Casimir bounds for Mn₁₀ as a polyhedron of 10 triangles and 3 quadrilaterals

All 10 sites are Mn³⁺ (s = 2). H = Σ J Sᵢ·Sⱼ over 21 bonds (model values, cm⁻¹):
J = 12 on 1–10, 2–8, 2–9, 3–7, 4–5, 4–6, 5–6, 8–9
J = 4 on 1–2, 1–4, 2–3, 2–7, 2–10, 3–4, 4–7, 4–10, 5–10, 6–7, 7–8, 7–10, 9–10
Bound E₀, the lowest of its 9,765,625 energies, by splitting H into solvable pieces.

Bounds are rounded outwards (lower ones down, upper ones up). Gaps, the slack and its shares come from the printed numbers.

If H is a sum of pieces, E₀ is at least the sum of their lowest eigenvalues. S(A) sums the spins on the sites A, so S(A)² = Σ s(s+1) + 2Σ Sᵢ·Sⱼ. Two such spins of sizes a and b, coupled to c (written a ⊗ b → c), have S(A)·S(B) = [c(c+1) − a(a+1) − b(b+1)]/2. Images are under the 4 symmetries generated by (1 3)(5 6)(7 10)(8 9) and (1 3)(2 4)(5 8)(6 9)(7 10).

Minimizing each bond, E₀ ≥ −13×4×2×(2 + 1) − 8×12×2×(2 + 1) = −888. That would need S₂·S(1,3,7,8,9,10) = −6×6 = −36, below its minimum −26.

A star is a site with some of its neighbours. A linear program shares the couplings among stars:
  2 S₇·S(2,3,4,6,8) ≥ −2×2×(10 + 1) = −44; likewise S₁₀·S(1,2,4,5,9)
  2 S₇·S(3,6,8,10) ≥ −2×2×(8 + 1) = −36; likewise S₁₀·S(1,5,7,9)
  2 S₂·S(7,8,9) ≥ −2×2×(6 + 1) = −28; likewise S₂·S(8,9,10), S₄·S(5,6,7) and S₄·S(5,6,10)
  4 S₁·S(2,10) ≥ −4×2×(4 + 1) = −40; likewise S₁·S(4,10), S₃·S(2,7) and S₃·S(4,7)
  2 S₂·S(8,9) ≥ −2×2×(4 + 1) = −20; likewise S₄·S(5,6)
  6 S₅·S(4,6) ≥ −6×2×(4 + 1) = −60; likewise S₆·S(4,5), S₈·S(2,9) and S₉·S(2,8)
Pairs in several pieces get their full J: 2×4 + 2×2 = 12 on 1–10; 2×2 = 4 on 2–7, 5–10, 7–10; 6 + 3×2 = 12 on 2–8; 2×6 = 12 on 5–6 (and pairs equivalent by symmetry). So E₀ ≥ −2×44 − 2×36 − 4×28 − 4×40 − 2×20 − 4×60 = −712. No weights do better: ⟨Sᵢ·Sⱼ⟩ = −4 on 1–2, 1–4, 2–3, 2–7, 2–10, 3–4, 4–7, 4–10, 5–10, 6–7, 7–8, 7–10, 9–10; −6 on 1–10, 3–7; −5 on 2–8, 2–9, 4–5, 4–6, 5–6, 8–9 obeys all such inequalities at this energy. But it makes S(2,8,9)² = 18 + 2×(−3×5) = −12, below its minimum 0.

Adding triangles:
  2 S₇·S(3,6,8,10) ≥ −2×2×(8 + 1) = −36; likewise S₁₀·S(1,5,7,9)
  2 S₇·S(3,6,8) ≥ −2×2×(6 + 1) = −28; likewise S₁₀·S(1,5,9)
  2 S(1,2,10)² ≥ 0; likewise S(1,4,10)², S(2,3,7)² and S(3,4,7)²
  6 S(2,8,9)² ≥ 0; likewise S(4,5,6)²
Pairs in several pieces get their full J: 2×4 + 2×2 = 12 on 1–10; 2×2 = 4 on 5–10, 7–10 (and pairs equivalent by symmetry). Subtract the squares' s(s+1) terms, 60×6 = 360. So E₀ ≥ −2×36 − 2×28 − 360 = −488. Bicliques such as S(2,4)·S(1,3,7,10) gain nothing.

S(A)², S(B)² and S(A)·S(B) commute, so mixed pieces are solvable too, bonded or not:
  3.4 S₂·S(1,3,7,8,9,10) + 0.7 S(1,3,7,8,9,10)² is least at 2 ⊗ 4 → 2: 3.4×(−10) + 0.7×20 = −20 [2 images]
  −0.1 S₅·S(1,2,3,7,9) + 0.025 S(1,2,3,7,9)² is least at 2 ⊗ 4 → 6: −0.1×8 + 0.025×20 = −0.3 [4 images]
  0.3 S₇·S(2,3,6,8,10) + 0.05 S(2,3,6,8,10)² is least at 2 ⊗ 6 → 4: 0.3×(−14) + 0.05×42 = −2.1 [4 images]
  −0.75 S(1,5)·S(3,7) − 0.975 S(1,5)² + 1.5 S(3,7)² is least at 4 ⊗ 1 → 5: −0.75×4 − 0.975×20 + 1.5×2 = −19.5 [4 images]
  −0.6 S(1,10)·S(6,8) + 1.25 S(1,10)² is least at 0 ⊗ 4 → 4: −0.6×0 + 1.25×0 = 0 [2 images]
  2 S₅·S(4,6,10) + 0.475 S(4,6,10)² is least at 2 ⊗ 4 → 2: 2×(−10) + 0.475×20 = −10.5 [4 images]
  −0.8 S₇·S(1,2,9) + 0.2 S(1,2,9)² is least at 2 ⊗ 4 → 6: −0.8×8 + 0.2×20 = −2.4 [4 images]
  5.1 S₂·S(8,9) + 3.3 S(8,9)² is least at 2 ⊗ 2 → 0: 5.1×(−6) + 3.3×6 = −10.8 [2 images]
  −0.35 S₅·S₇ ≥ −0.35×2×2 = −1.4; likewise S₆·S₁₀, S₇·S₉ and S₈·S₁₀
Pairs in several pieces get their full J: 3.4 + 0.4 + 0.1 + 2×0.05 = 4 on 1–2; 2×1.4 + 4×0.05 − 4×0.75 = 0 on 1–3; 1.4 + 0.4 + 2×0.1 + 0.05 − 0.1 − 1.95 = 0 on 1–5; 1.4 + 0.05 − 0.1 − 0.6 − 0.75 = 0 on 1–6; 2×1.4 + 2×0.1 + 2×0.05 − 2×0.75 − 2×0.8 = 0 on 1–7; 2×3 + 2.5 + 2×1.4 + 2×0.3 + 2×0.05 = 12 on 1–10; 0.1 − 0.1 = 0 on 2–5; 3.4 + 0.95 + 0.3 + 0.1 + 0.05 − 0.8 = 4 on 2–7; 5.1 + 3.4 + 2 + 0.95 + 0.4 + 0.1 + 0.05 = 12 on 2–8; 6.6 + 2×2 + 1.4 = 12 on 5–6; 1.4 + 0.95 + 2×0.1 + 0.05 − 0.1 − 0.35 − 0.6 − 0.75 − 0.8 = 0 on 5–7; 2×0.1 − 2×0.1 = 0 on 5–9; 2 + 1.4 + 2×0.3 = 4 on 5–10; 2×1.4 + 4×0.3 = 4 on 7–10 (and pairs equivalent by symmetry). Subtract the squares' s(s+1) terms, 40.4×6 = 242.4. So E₀ ≥ −2×20 − 4×0.3 − 4×2.1 − 4×19.5 − 4×10.5 − 4×2.4 − 2×10.8 − 4×1.4 − 242.4 = −448.8.

Any state's mean energy bounds E₀ from above. A collinear state with 3, 6, 8, 10 down frustrates 1–2, 1–4, 2–7, 2–9, 4–5, 4–7 and gives −6×48 − 9×16 + 4×16 + 2×48 = −272. In a coupled state Sᵢ acts as gᵢS(A) (projection theorem), with g = 1 at first. Joining A to B adds the energy K times the product S(A)·S(B), where K = Σ J gᵢgⱼ over the bonds between them:
  S₂ with S₈, 2 ⊗ 2 → 3: product (12 − 6 − 6)/2 = 0, K = 12, energy 0; g scales by 1/2 and 1/2.
  S(2,8) with S₉, 3 ⊗ 2 → 1: product (2 − 12 − 6)/2 = −8, K = 2×12×(1/2) = 12, energy −96; g scales by (12 − 8)/2 = 2 and −1.
  S(2,8,9) with S₁₀, 1 ⊗ 2 → 3: product (12 − 2 − 6)/2 = 2, K = 4 + 4×(−1) = 0, energy 0; g scales by (2 + 2)/12 = 1/3 and 2/3.
  S₄ with S₅, 2 ⊗ 2 → 2: product (6 − 6 − 6)/2 = −3, K = 12, energy −36; g scales by 1/2 and 1/2.
  S₁ with S(2,8,9,10), 2 ⊗ 3 → 1: product (2 − 6 − 12)/2 = −8, K = 4×(1/3) + 12×(2/3) = 28/3, energy −224/3; g scales by (6 − 8)/2 = −1 and 2.
  S(1,2,8,9,10) with S₃, 1 ⊗ 2 → 3: product (12 − 2 − 6)/2 = 2, K = 4×(2/3) = 8/3, energy 16/3; g scales by (2 + 2)/12 = 1/3 and 2/3.
  S(1,2,3,8,9,10) with S₇, 3 ⊗ 2 → 1: product (2 − 12 − 6)/2 = −8, K = 2×4×(2/9) + 12×(2/3) + 4×(4/9) = 104/9, energy −832/9; g scales by (12 − 8)/2 = 2 and −1.
  S(1,2,3,7,8,9,10) with S₆, 1 ⊗ 2 → 3: product (12 − 2 − 6)/2 = 2, K = 4×(−1) = −4, energy −8; g scales by (2 + 2)/12 = 1/3 and 2/3.
  S(1,2,3,6…10) with S(4,5), 3 ⊗ 2 → 1: product (2 − 12 − 6)/2 = −8, K = 4×(−2/9)×(1/2) + 4×(4/9)×(1/2) + 2×12×(1/2)×(2/3) + 4×(−1/3)×(1/2) + 2×4×(8/27)×(1/2) = 242/27, energy −1936/27.
So E₀ ≤ −96 − 36 − 224/3 + 16/3 − 832/9 − 8 − 1936/27 = −10084/27, with S = 1.

method | certified E₀ | relative gap to −409.41
21 bonds | ≥ −888.00 | 117%
+ 252 stars | ≥ −712.00 | 74%
+ 12 triangles | ≥ −488.00 | 19%
+ 39 bicliques | ≥ −488.00 | 19%
30 pieces as above | ≥ −448.80 | 9.6%
best mixed pieces found (0.5 s) | ≥ −446.06 | 9.0%
SDP, ⟨O†O⟩ ≥ 0 for O linear in the spins (16 moments, <0.1 s) | ≥ −499.81 | 22%
SDP, O quadratic (308 moments, 0.3 s) | ≥ −416.18 | 1.7%
collinear | ≤ −272.00 | 34%
coupled | ≤ −373.48 | 8.8%
matrix-product state (80 multiplets kept, S = 1, 2 s) | ≤ −409.41 | 0

Uncertified ⟨Sᵢ·Sⱼ⟩, averaged over images, in the matrix-product state (coupled state in brackets): −2.23 (−0.56) on 1–2, −4.82 (−5.33) on 1–10, 0.60 (0.09) on 2–7, −2.46 (−2.42) on 2–8, −3.26 (−3.33) on 5–6, −3.58 (−1.74) on 5–10, −3.58 (−3.56) on 7–10. The last split's slack, −409.41 + 448.8 = 39.39, divides among its pieces by how far their means in that state (from unrounded correlations) exceed their minima:
piece | mean | minimum | share with images
−0.75 S(1,5)·S(3,7) − 0.975 S(1,5)² + 1.5 S(3,7)² | −16.46 | −19.5 | 31%
5.1 S₂·S(8,9) + 3.3 S(8,9)² | −6.9 | −10.8 | 20%
2 S₅·S(4,6,10) + 0.475 S(4,6,10)² | −9.2 | −10.5 | 13%
3.4 S₂·S(1,3,7,8,9,10) + 0.7 S(1,3,7,8,9,10)² | −18.0 | −20 | 10%
−0.6 S(1,10)·S(6,8) + 1.25 S(1,10)² | 1.7 | 0 | 9%
−0.8 S₇·S(1,2,9) + 0.2 S(1,2,9)² | −1.62 | −2.4 | 8%
−0.35 S₅·S₇ | −0.96 | −1.4 | 4%
0.3 S₇·S(2,3,6,8,10) + 0.05 S(2,3,6,8,10)² | −1.75 | −2.1 | 4%
−0.1 S₅·S(1,2,3,7,9) + 0.025 S(1,2,3,7,9)² | −0.14 | −0.3 | 2%
Rounding makes the shares total 101%.